Temple–Kato bounds from the top down for a well between two plateaus

(a) A particle on the line has H = −d²/dx² + V with V = 20 tanh⁴x + (1/4) tanh x (ħ²/2m = 1). E₀ < E₁ < … are its levels. Starting from a crude lower bound on E₂, enclose E₁ and then E₀.
(b) As in (a), with V = 20 tanh⁴x + 9 tanh x.

Bounds are rounded outwards (lower ones down, upper ones up), and energy variances are rounded up. Gaps and percentages come from the rounded numbers as printed.

(a) Put t = tanh x ∈ (−1, 1), so that t′ = 1 − t² and V = 20t⁴ + t/4, which tends to 79/4 on the left and 81/4 on the right.

Let E₂ mean the edge of the continuum if there is no third level. The Rosen–Morse potential V₀ = 20t² has levels eₙ = 20 − (4 − n)² while 4 − n > 0, and a continuum from 20. Since
  V − V₀ + 21/4 = 20t⁴ − 20t² + t/4 + 21/4 = 20(t² − 1/2)² + (1/4)(t + 1) ≥ 0
min–max gives E₂ ≥ 16 − 21/4 = 43/4.

Write η for a state's mean energy and σ² for its variance. For χ = tφ with φ = (sech x)^(5/2), (H − 7)χ = (20t⁵ − 63t³/4 + t²/4 + 5t/2)φ. Averaging over the normalized φ², (n + 5)⟨tⁿ⁺¹⟩ = n⟨tⁿ⁻¹⟩, so ⟨t²⟩ = 1/6, ⟨t³⟩ = 0, ⟨t⁴⟩ = 1/16, ⟨t⁵⟩ = 0, ⟨t⁶⟩ = 1/32, ⟨t⁷⟩ = 0, ⟨t⁸⟩ = 7/384 and ⟨t¹⁰⟩ = 3/256. Then
  ‖χ‖² = ⟨t²⟩ = 1/6
  (χ, (H − 7)χ) = ⟨20t⁶ − 63t⁴/4 + t³/4 + 5t²/2⟩ = 5/8 − 63/64 + 5/12 = 11/192
  ‖(H − 7)χ‖² = ⟨400t¹⁰ − 630t⁸ + 10t⁷ + 5569t⁶/16 − 63t⁵/8 − 1259t⁴/16 + 5t³/4 + 25t²/4⟩ = 75/16 − 735/64 + 5569/512 − 1259/256 + 25/24 = 313/1536
so η₁ = 7 + (11/192)/(1/6) = 235/32 and σ₁² = (313/1536)/(1/6) − (11/32)² = 1131/1024. As (H − E₁)(H − 43/4) ≥ 0, E₁ ≥ 235/32 − (1131/1024)/(43/4 − 235/32) = 6121/872 > 7.019.

Now E₁ ≥ 7 serves in Temple's inequality for the lowest level. For ψ = φ = sech³x, (H − 3)ψ = (20t⁴ − 12t² + t/4)φ. Averaging over the normalized φ², (n + 6)⟨tⁿ⁺¹⟩ = n⟨tⁿ⁻¹⟩, so ⟨t⟩ = 0, ⟨t²⟩ = 1/7, ⟨t³⟩ = 0, ⟨t⁴⟩ = 1/21, ⟨t⁵⟩ = 0, ⟨t⁶⟩ = 5/231 and ⟨t⁸⟩ = 5/429. Then
  (ψ, (H − 3)ψ) = ⟨20t⁴ − 12t² + t/4⟩ = 20/21 − 12/7 = −16/21
  ‖(H − 3)ψ‖² = ⟨400t⁸ − 480t⁶ + 10t⁵ + 144t⁴ − 6t³ + t²/16⟩ = 2000/429 − 800/77 + 48/7 + 1/112 = 54701/48048
so η = 3 − 16/21 = 47/21 and σ² = 54701/48048 − (16/21)² < 0.558. Thus E₀ ≥ 47/21 − 0.558/(7 − 47/21) > 2.120.

Since E₀ ≤ 47/21, also (H − 47/21)(H − E₁) ≥ 0, and χ gives Kato's E₁ ≤ 235/32 + (1131/1024)/(235/32 − 47/21) < 7.561.

So 2.120 ≤ E₀ ≤ 2.239, a gap of 5.3% of the zero-point energy (2.24). Numerically (uncertified) E₀ ≈ 2.2111. On the same scale the lower bound misses it by 4.1%, and the upper by 1.2%. The interval 7.019 ≤ E₁ ≤ 7.561, around the numerical 7.2754, is 11% of the numerical spacing.

(b) Put t = tanh x ∈ (−1, 1), so that t′ = 1 − t² and V = 20t⁴ + 9t, which tends to 11 on the left and 29 on the right.

The Rosen–Morse potential V₀ = 99t²/4 + 9t has levels eₙ = 99/4 − (9/2 − n)² − (81/4)/(9/2 − n)² while 9/2 − n > 3√2/2, and a continuum from 63/4. Since
  V − V₀ + 23/3 = 20t⁴ − 99t²/4 + 23/3 = 20(t² − 99/160)² + 37/3840 ≥ 0
min–max gives E₂ ≥ 763/50 − 23/3 = 1139/150 > 15/2.

For χ = (1/2 + t)φ with φ = e^(−3x/2) sech³x, (H − 6)χ = (20t⁵ + 10t⁴ − 20t³ − 9t² + 11t/4 + 3/8)φ. Averaging over the normalized φ², (n + 6)⟨tⁿ⁺¹⟩ = n⟨tⁿ⁻¹⟩ − 3⟨tⁿ⟩, so ⟨t⟩ = −1/2, ⟨t²⟩ = 5/14, ⟨t³⟩ = −29/112, ⟨t⁴⟩ = 23/112, ⟨t⁵⟩ = −37/224, ⟨t⁶⟩ = 31/224, ⟨t⁷⟩ = −15/128, ⟨t⁸⟩ = 13/128, ⟨t⁹⟩ = −159/1792 and ⟨t¹⁰⟩ = 141/1792. Then
  ‖χ‖² = ⟨t² + t + 1/4⟩ = 5/14 − 1/2 + 1/4 = 3/28
  (χ, (H − 6)χ) = ⟨20t⁶ + 20t⁵ − 15t⁴ − 19t³ − 7t²/4 + 7t/4 + 3/16⟩ = 155/56 − 185/56 − 345/112 + 551/112 − 5/8 − 7/8 + 3/16 = −1/112
  ‖(H − 6)χ‖² = ⟨400t¹⁰ + 400t⁹ − 700t⁸ − 760t⁷ + 330t⁶ + 430t⁵ − 43t⁴/2 − 129t³/2 + 13t²/16 + 33t/16 + 9/64⟩ = 3525/112 − 3975/112 − 2275/32 + 1425/16 + 5115/112 − 7955/112 − 989/224 + 3741/224 + 65/224 − 33/32 + 9/64 = 125/448
so η₁ = 6 + (−1/112)/(3/28) = 71/12 and σ₁² = (125/448)/(3/28) − (1/12)² = 187/72. As (H − E₁)(H − 15/2) ≥ 0, E₁ ≥ 71/12 − (187/72)/(15/2 − 71/12) = 325/76 > 4.27.

Now E₁ ≥ 17/4 serves in Temple's inequality for the lowest level. For ψ = φ = e^(−3x/2) sech⁴x, (H − 7/4)ψ = (20t⁴ − 20t² − 3t)φ. Averaging over the normalized φ², (n + 8)⟨tⁿ⁺¹⟩ = n⟨tⁿ⁻¹⟩ − 3⟨tⁿ⟩, so ⟨t⟩ = −3/8, ⟨t²⟩ = 17/72, ⟨t³⟩ = −7/48, ⟨t⁴⟩ = 5/48, ⟨t⁵⟩ = −43/576, ⟨t⁶⟩ = 11/192 and ⟨t⁸⟩ = 41/1152. Then
  (ψ, (H − 7/4)ψ) = ⟨20t⁴ − 20t² − 3t⟩ = 25/12 − 85/18 + 9/8 = −109/72
  ‖(H − 7/4)ψ‖² = ⟨400t⁸ − 800t⁶ − 120t⁵ + 400t⁴ + 120t³ + 9t²⟩ = 1025/72 − 275/6 + 215/24 + 125/3 − 35/2 + 17/8 = 263/72
so η = 7/4 − 109/72 = 17/72 and σ² = 263/72 − (109/72)² = 7055/5184. Thus E₀ ≥ 17/72 − (7055/5184)/(17/4 − 17/72) = −7/68 > −0.11.

Since E₀ ≤ 17/72, also (H − 17/72)(H − E₁) ≥ 0, and χ gives Kato's E₁ ≤ 71/12 + (187/72)/(71/12 − 17/72) = 31283/4908 < 6.38.

So −0.11 ≤ E₀ ≤ 0.24, a gap of 10% of the zero-point energy (3.40). Numerically (uncertified) E₀ ≈ 0.146. On the same scale the lower bound misses it by 7.5%, and the upper by 2.8%. The interval 4.27 ≤ E₁ ≤ 6.38, around the numerical 5.933, is 36% of the numerical spacing. Note that η₁ ≈ 5.917 lies below E₁, so it is no upper bound.